Choosing N-representability conditions beyond P, Q and G: 10 electrons in 7 orbitals of dinitrogen trioxide with its O1–N2–N3–O4 dihedral at 150°

Dinitrogen trioxide (N₂O₃, SMILES O=N[N+](=O)[O-], with its heavy atoms numbered from the left), turned about its N2–N3 bond so that the dihedral O1–N2–N3–O4 is 150° (from 180°). Bond lengths in Å: N2–N3 1.66; N3–O4, N3–O5 1.18. We keep 10 electrons in 7 delocalized RHF/6-31G orbitals, named by their main parts, and freeze the other 28. Filled in the mean field: 1 = s(O5), 2 = σ(N2–N3), 3 = π(N3–O5) + π(N3–O4), 4 = p(O5), 5 = π(N3–O5) − π(N3–O4). Empty: 6 = π*(O4–N3–O5), 7 = σ*(N2–N3).

H = Σ h_pq E_pq + ½ Σ (pq|rs)(E_pq E_rs − δ_qr E_ps), where E_pq = a_p†a_q + b_p†b_q, and a and b annihilate up and down electrons. Our bounds are for this finite model, defined by these rounded integrals, with h_pq = h_qp, (pq|rs) = (qp|rs) = (rs|pq) and all others zero. Repulsion integrals under 10 were replaced by their mean field. All energies are in millihartree.
h11 = −5431, h22 = −4528, h33 = −4491, h44 = −4861, h55 = −4165, h66 = −4152, h77 = −3387, h12 = 10, h14 = 33, h17 = −8, h24 = 408, h27 = 486, h35 = −630, h36 = 107, h47 = 473, h56 = −674, h67 = 20
(11|11) = 866, (11|22) = 330, (11|33) = 401, (11|44) = 679, (11|55) = 480, (11|66) = 434, (11|77) = 288, (22|22) = 657, (22|33) = 451, (22|44) = 392, (22|55) = 331, (22|66) = 465, (22|77) = 569, (33|33) = 507, (33|44) = 409, (33|55) = 439, (33|66) = 520, (33|77) = 386, (44|44) = 663, (44|55) = 443, (44|66) = 428, (44|77) = 351, (55|55) = 503, (55|66) = 464, (55|77) = 299, (66|66) = 551, (66|77) = 400, (77|77) = 578
(12|12) = 10, (13|13) = 28, (14|14) = 114, (15|15) = 66, (16|16) = 43, (17|17) = 10, (23|23) = 27, (24|24) = 70, (26|26) = 29, (27|27) = 153, (34|34) = 10, (35|35) = 138, (36|36) = 136, (37|37) = 12, (45|45) = 17, (46|46) = 12, (47|47) = 56, (56|56) = 155, (67|67) = 17
(11|17) = −21, (11|24) = −131, (11|27) = −18, (11|35) = 184, (11|36) = 75, (11|47) = −117, (11|56) = 201, (22|12) = −10, (22|14) = −17, (22|17) = 15, (22|24) = 69, (22|27) = −95, (22|35) = 16, (22|36) = −124, (22|47) = 12, (22|56) = 17, (33|24) = −16, (33|27) = −105, (33|36) = −66, (33|47) = −41, (33|67) = −10, (44|24) = −106, (44|27) = −12, (44|35) = 142, (44|36) = 36, (44|47) = −90, (44|56) = 150, (55|24) = −54, (55|27) = −43, (55|36) = 67, (55|47) = −55, (66|24) = −18, (66|26) = −10, (66|27) = −113, (66|36) = −58, (66|47) = −48, (77|14) = −12, (77|17) = 12, (77|24) = 78, (77|36) = −90, (77|47) = 51
(12|14) = −31, (13|15) = 42, (13|16) = 32, (14|17) = −31, (15|16) = 52, (23|26) = −25, (23|37) = −14, (23|67) = 18, (24|27) = 10, (24|35) = −47, (24|36) = −39, (24|47) = 51, (24|56) = −48, (26|37) = 16, (26|67) = −18, (27|35) = 10, (27|36) = 65, (27|47) = 52, (27|56) = 10, (34|45) = 12, (35|47) = −33, (35|56) = 142, (36|47) = −14, (37|67) = −11, (45|46) = 12, (47|56) = −36

How cheaply can we bound the energy E of the lowest singlet to within 0.7? The variational 2-RDM (two-electron reduced density matrix) lower bound, or bootstrap, is a semidefinite program. Its unknowns are the one- and two-body moments (expectation values), and it minimizes ⟨H⟩ under conditions that the true state meets. The moments that it finds, the minimizer, need not be those of any state. They can be taken real, and averaged over spin rotations. We start with the sum rules ⟨N⟩ = 10, ⟨E_pq N⟩ = 10⟨E_pq⟩ and ⟨S²⟩ = 0, and with ⟨O†O⟩ ≥ 0 for every O that removes two electrons (the P condition), adds two (Q) or moves one (G). At each step we try further conditions, going on to larger ones, up to a limit, if none gains much. We shortlist them by their results, and from that list keep the cheapest that meets the target, or else the cheapest that gains at least three quarters as much as the best.

For orbital 1, say, α1 = a1†a1, β1 = b1†b1, α1′ = 1 − α1, n1 = E11, m1 = 2 − n1, S1 is its spin, and z1 and s1 project on zero and single occupation. A configuration lists the number of electrons in each orbital. The upper bound comes from a trial state, here the lowest singlet eigenvector, at −27380.26. Its main configurations, with their weights rounded down, are 2222200 91.4%, 2222020 4.0%, 2022202 0.81%, 2202220 0.79%, 2112211 0.52%, 2121202 0.50%. Numbers are computed in floating point unless they are called proved. Proved bounds are rounded outwards. Unproved energies and gains can be off by 1 in their last digit, as we round them so that they add up. Working uses the printed numbers, an expectation value given without working uses the unrounded moments, and a 0 may be a small number rounded.

Step 1. P, Q and G give −27384.56, which leaves a gap of 4.30. We show a few of the moments, rounded, in units of 10⁻⁴. We mostly pick ones that differ a lot from the trial state's, or that a test below depends on.
moment | meaning | trial state | minimizer
z2 | σ(N2–N3) empty | 92 | 111
m3n6 | holes in orbital 3 times electrons in π*(O4–N3–O5) | 451 | 532
m5n7 | holes in orbital 5 times electrons in σ*(N2–N3) | 115 | 484
n6n7 | electrons in π*(O4–N3–O5) times electrons in σ*(N2–N3) | 197 | 738
S2·S6 | spin correlation of σ(N2–N3) and π*(O4–N3–O5) | 13 | 41
E62² | a pair from σ(N2–N3) to π*(O4–N3–O5) | −294 | −727
E62E73 | electrons from σ(N2–N3) to π*(O4–N3–O5) and from orbital 3 to σ*(N2–N3) | 117 | −163
Against the trial state, the minimizer changes the terms of H that move no electrons by +7.3. Among the others, it saves most on moving two electrons from σ(N2–N3) and orbital 3 to π*(O4–N3–O5) and σ*(N2–N3) (−2.0), then an electron from orbital 3 to orbital 5 (−1.7), then a pair from orbital 3 to π*(O4–N3–O5) (−1.4).
With K = n6 + n7 electrons excited, ⟨K(K − 1)⟩/⟨K⟩ would be 1 for double excitations alone. It is 1.06 in the trial state and 1.59 in the minimizer, whose excitations come in larger bunches.

To find the numbered tests, we scan thousands of simple inequalities at the minimizer, and pick a few that it breaks, favouring short ones with a large estimated gain.

(1) The spin of π*(O4–N3–O5) can couple to σ(N2–N3) only while that holds one electron, and S2·S6 is −¾ in a singlet and ¼ in a triplet. So S2·S6 ≤ ¼ s2.
⟨¼ s2 − S2·S6⟩ = ¼(115) − 41 = −12.25, which is impossible. The trial state gives 18.5. Mixing in 12.25/30.75 ≈ 40% of the trial state would repair it, so alone it can close at most that much of the gap.

(2) X = α6 + β6 − α3′ − α5′ takes integer values, so X(X − 1) ≥ 0.
⟨½X(X − 1)⟩ = ⟨α3′ + α5′ + α3′α5′ − α3′α6 − α3′β6 − α5′α6 − α5′β6 + α6β6⟩ = 154 + 462 + 8 − 154 − 112 − 462 − 436 + 521 = −19, which is impossible. The trial state gives 5.7.

Erdahl's T1 condition is ⟨O†O + OO†⟩ ≥ 0 for any sum O of products of three annihilators. The three-body terms cancel.
(3) This tests the amplitude for moving a pair from orbital 3 to π*(O4–N3–O5) with the T1 operators u = a5a6b6, v = a3b3a5 and w = a2b2a5, writing (u,v) for ⟨u†v + vu†⟩.
(u,u) = ⟨α5α6β6 + α5′α6′β6′⟩ = ⟨α5′ − α5′α6 − α5′β6 + α6β6⟩ = 462 − 462 − 436 + 521 = 85
(v,v) = ⟨α3β3α5 + α3′β3′α5′⟩ = ⟨1 − α3′ − β3′ − α5′ + α3′β3′ + α3′α5′ + β3′α5′⟩ = 10000 − 154 − 154 − 462 + 98 + 8 + 15 = 9351
(w,w) = ⟨α2β2α5 + α2′β2′α5′⟩ = ⟨1 − α2′ − β2′ − α5′ + α2′β2′ + α2′α5′ + β2′α5′⟩ = 10000 − 168 − 168 − 462 + 111 + 65 + 66 = 9444
(u,v) = ⟨a6†b6†b3a3⟩ = −923
(u,w) = ⟨a6†b6†b2a2⟩ = −364
(v,w) = ⟨a3†b3†b2a2⟩ = 48
For O = 20u + 2v + w, (O,O) = 400(85) + 4(9351) + 9444 + 80(−923) + 40(−364) + 4(48) = −7360, which is impossible. The trial state gives 8031.

T2 is like T1, but for products of a creator followed by two annihilators. Braces limit O to some orbitals. Three sets in braces give the orbitals for each of O's three factors. Doublet or quartet limits O to that spin. We can ask that a few orbitals have a positive reduced density matrix, with only the electron numbers and spins that the other orbitals can complete. Its higher moments are new unknowns, shared with any other condition on those orbitals.
A condition's cost is its number of Lagrange multipliers: one for an equation or inequality, and r(r + 1)/2 for each spin block with r rows, which makes 3724 for P, Q and G. Its least eigenvalue is that of its matrix at the current minimizer, in the moments' units, with a row for each distinct product of operators. Its gain is the rise in the bound when we add it and solve again. A density matrix has a row for each allowed state. Higher moments are chosen to make the least eigenvalue as large as possible, even where kept conditions share them.
To search for good orbitals for a type of condition, we estimate the gains of many choices, solve with up to three of the most promising, and list the best. Other candidates may just take the orbitals of a numbered test. In all we solve with 17 conditions, and list 9.
condition | cost | least eigenvalue | gain
(1) alone | 1 | – | 0.03
density matrix of {2,6} | 15 | −6.7 | 0.04
T1 on {5}{2,3,6}{2,3,6} | 51 | −24 | 0.15
density matrix of {3,5,6} | 91 | −3.1 | 0.30
(2) for every choice of orbitals | 105 | – | 0.14
density matrices of {3,5,6} and {5,6,7} | 182 | −11 | 0.48
T1 on {2,3,5,6} | 220 | −33 | 0.25
quartet T2 on {2,3,6,7} | 300 | −17 | 0.40
quartet T2 on {2,3,4,7}†{2,4,6,7}{3,4,6,7} | 820 | −29 | 1.04
We keep quartet T2 on {2,3,4,7}†{2,4,6,7}{3,4,6,7}, and the gap falls to 3.26.

Step 2.
moment | meaning | trial state | minimizer
m3n6 | holes in orbital 3 times electrons in π*(O4–N3–O5) | 451 | 512
m5n6 | holes in orbital 5 times electrons in π*(O4–N3–O5) | 1755 | 1834
m5n7 | holes in orbital 5 times electrons in σ*(N2–N3) | 115 | 484
n6n7 | electrons in π*(O4–N3–O5) times electrons in σ*(N2–N3) | 197 | 684
E53 | an electron from orbital 3 to orbital 5 | −3 | 0
⟨K(K − 1)⟩/⟨K⟩ is 1.55, against 1.06 in the trial state.

(4) X = α6 + β6 − α3′ − α5′ − β5′ takes integer values, so X(X − 1) ≥ 0.
⟨½X(X − 1)⟩ = ⟨α3′ + α5′ + β5′ + α3′α5′ + α3′β5′ − α3′α6 − α3′β6 + α5′β5′ − α5′α6 − β5′α6 − α5′β6 − β5′β6 + α6β6⟩ = −7, which is impossible. The trial state gives 6.4. So alone it can close at most 7/13.4 ≈ 52% of the gap.

(5) This tests the amplitude for moving a pair from orbital 3 to π*(O4–N3–O5) with the T1 operators u = a5a6b6, v = a2a5b7 and w = a3b3a5.
(u,u) = ⟨α5α6β6 + α5′α6′β6′⟩ = ⟨α5′ − α5′α6 − α5′β6 + α6β6⟩ = 471 − 471 − 446 + 530 = 84
(v,v) = ⟨α2α5β7 + α2′α5′β7′⟩ = ⟨β7 + α2′α5′ − α2′β7 − α5′β7⟩ = 292 + 63 − 138 − 118 = 99
(w,w) = ⟨α3β3α5 + α3′β3′α5′⟩ = ⟨1 − α3′ − β3′ − α5′ + α3′β3′ + α3′α5′ + β3′α5′⟩ = 10000 − 149 − 149 − 471 + 94 + 13 + 18 = 9356
(u,v) = ⟨−a6†b6†b7a2⟩ = −29
(u,w) = ⟨a6†b6†b3a3⟩ = −911
(v,w) = ⟨−a2†b7†b3a3⟩ = 3
For O = 10u + 3v + w, (O,O) = 100(84) + 9(99) + 9356 + 60(−29) + 20(−911) + 6(3) = −1295, which is impossible. The trial state gives 2028.

T2′ extends T2 by letting each of its two squares add its own single annihilators, on any of the same orbitals, to O.
We solve with 24 conditions, and list 11.
condition | cost | least eigenvalue | gain
(4) alone | 1 | – | 0.05
(5) with any coefficients | 6 | −12 | 0.06
density matrix of {2,6,7} | 91 | −3.3 | 0.35
(4) for every choice of orbitals | 105 | – | 0.07
T1 on {3,5}{2,3,6}{2,5,6} | 181 | −23 | 0.11
density matrices of {3,5,6} and {5,6,7} | 182 | −8.6 | 0.41
T1 on {2,3,5,6} | 220 | −23 | 0.11
quartet T2 on {3,5,6,7} | 300 | −24 | 0.09
T2′ on {3,5,6} | 606 | −19 | 0.09
T1 on {2,3,5,6,7} | 875 | −37 | 0.35
T2′ on {2,3,4,5,7}†{6,7}{5,6,7} | 1498 | −44 | 1.20
We keep T2′ on {2,3,4,5,7}†{6,7}{5,6,7}, and the gap falls to 2.06.

Step 3.
moment | meaning | trial state | minimizer
m2n7 | holes in σ(N2–N3) times electrons in σ*(N2–N3) | 537 | 592
m4n7 | holes in p(O5) times electrons in σ*(N2–N3) | 310 | 370
m5n7 | holes in orbital 5 times electrons in σ*(N2–N3) | 115 | 218
n6n7 | electrons in π*(O4–N3–O5) times electrons in σ*(N2–N3) | 197 | 383
E74E65 | electrons from p(O5) to σ*(N2–N3) and from orbital 5 to π*(O4–N3–O5) | 1233 | 1415
⟨K(K − 1)⟩/⟨K⟩ is 1.24, against 1.06 in the trial state.

(6) X = α7 + β7 − α2′ − β2′ − β4′ takes integer values, so X(X − 1) ≥ 0.
⟨½X(X − 1)⟩ = ⟨α2′ + β2′ + β4′ + α2′β2′ + α2′β4′ + β2′β4′ − α2′α7 − β2′α7 − α2′β7 − β2′β7 − β4′α7 − β4′β7 + α7β7⟩ = 163 + 163 + 115 + 97 + 32 + 6 − 161 − 135 − 135 − 161 − 71 − 114 + 195 = −6, which is impossible. The trial state gives 8.6. So alone it can close at most 6/14.6 ≈ 41% of the gap.

We solve with 10 conditions, and list 5.
condition | cost | least eigenvalue | gain
(6) alone | 1 | – | 0.02
density matrix of {2,4,7} | 91 | −1.0 | 0.07
density matrix of {2,3,6,7} | 507 | −1.6 | 0.81
T1 on {2,3,5,6,7} | 875 | −25 | 0.12
quartet T2 on {2,3,5,6}†{2,4,5,6,7}{3,4,5,6,7} | 1830 | −22 | 0.60
We keep the density matrix of {2,3,6,7}, and the gap falls to 1.25.

Step 4.
moment | meaning | trial state | minimizer
m2m5 | holes in σ(N2–N3) times holes in orbital 5 | 48 | 98
m2n6 | holes in σ(N2–N3) times electrons in π*(O4–N3–O5) | 121 | 190
m5n7 | holes in orbital 5 times electrons in σ*(N2–N3) | 115 | 201
n6n7 | electrons in π*(O4–N3–O5) times electrons in σ*(N2–N3) | 197 | 316
E74E65 | electrons from p(O5) to σ*(N2–N3) and from orbital 5 to π*(O4–N3–O5) | 1233 | 1362
Against the trial state, the minimizer changes the terms of H that move no electrons by +3.37. Among the others, it saves most on moving two electrons from p(O5) and orbital 5 to π*(O4–N3–O5) and σ*(N2–N3) (−0.92), then an electron from orbital 5 to π*(O4–N3–O5) (−0.68), then an electron from σ(N2–N3) to p(O5) (−0.57).

We solve with 18 conditions, and list 10.
condition | cost | least eigenvalue | gain
quartet T2 on {1,2,4,7} | 300 | −1.3 | 0.01
density matrix of {1,2,4,7} | 507 | −0.27 | 0.12
density matrices of {1,2,4,7} and {1,2,6,7} | 1014 | −0.33 | 0.12
T2 on {2,3,5,6,7}†{2,4}{3,4,7} | 1865 | −6.3 | 0.08
T1 on {2,3,4,5,6,7} | 2695 | −13 | 0.14
T2 on {2,3,4,5,6}†{6,7}{2,3,4,5,6} | 5595 | −13 | 0.02
all of T1 | 6958 | −14 | 0.16
T2 on {2,3,4,5,6,7}†{2,4,7}{2,4,5,6,7} | 9486 | −17 | 0.23
T2′ on {2,3,4,6,7} | 10455 | −12 | 0.39
quartet T2 | 10878 | −18 | 0.38
We keep T2′ on {2,3,4,6,7}, and the gap falls to 0.86.

Step 5.
moment | meaning | trial state | minimizer
m4 | holes in p(O5) | 194 | 214
m4n6 | holes in p(O5) times electrons in π*(O4–N3–O5) | 86 | 120
n6n7 | electrons in π*(O4–N3–O5) times electrons in σ*(N2–N3) | 197 | 250
E65 | an electron from orbital 5 to π*(O4–N3–O5) | 140 | 137
E74E65 | electrons from p(O5) to σ*(N2–N3) and from orbital 5 to π*(O4–N3–O5) | 1233 | 1340

condition | cost | least eigenvalue | gain
density matrices of {1,2,4,7} and {1,2,6,7} | 1014 | −0.21 | 0.08
quartet T2 on {1,3,5,6,7}†{1,3,4,5,6,7}{2,3,4,5,6,7} | 5565 | −7.4 | 0.11
all of T1 | 6958 | −7.3 | 0.05
quartet T2 | 10878 | −13 | 0.20
We keep quartet T2, and the gap falls to 0.66.

These five additions cost 24158, and meet the target. Leaving out each addition in turn would lose 0.00, 0.00, 0.06, 0.21 and 0.20. So T2′ on {2,3,4,5,7}†{6,7}{5,6,7}, the costliest that the target can spare, could now be dropped, which would save 1498 and leave a gap of 0.66. For comparison, P, Q and G would leave 3.08 with all of T1 at a cost of 6958, or 0.13 with all of T2′ at a cost of 74781.

For the conditions that we kept, the Lagrange multipliers write H as a constant plus terms with nonnegative expectation values (a sum-of-squares certificate, too long to print). Rounding them and the trial state, checking in exact arithmetic and rounding the result outwards proves −27380.92 ≤ E ≤ −27380.26.
Evaluating the certificate in the trial state shows where the remaining gap is, rounded so as to add up: 0.06 in Q, 0.21 in G, 0.02 in T2′ on {2,3,4,5,7}†{6,7}{5,6,7}, 0.06 in the density matrix of {2,3,6,7}, 0.11 in T2′ on {2,3,4,6,7} and 0.20 in quartet T2. The other conditions have under 0.01 each.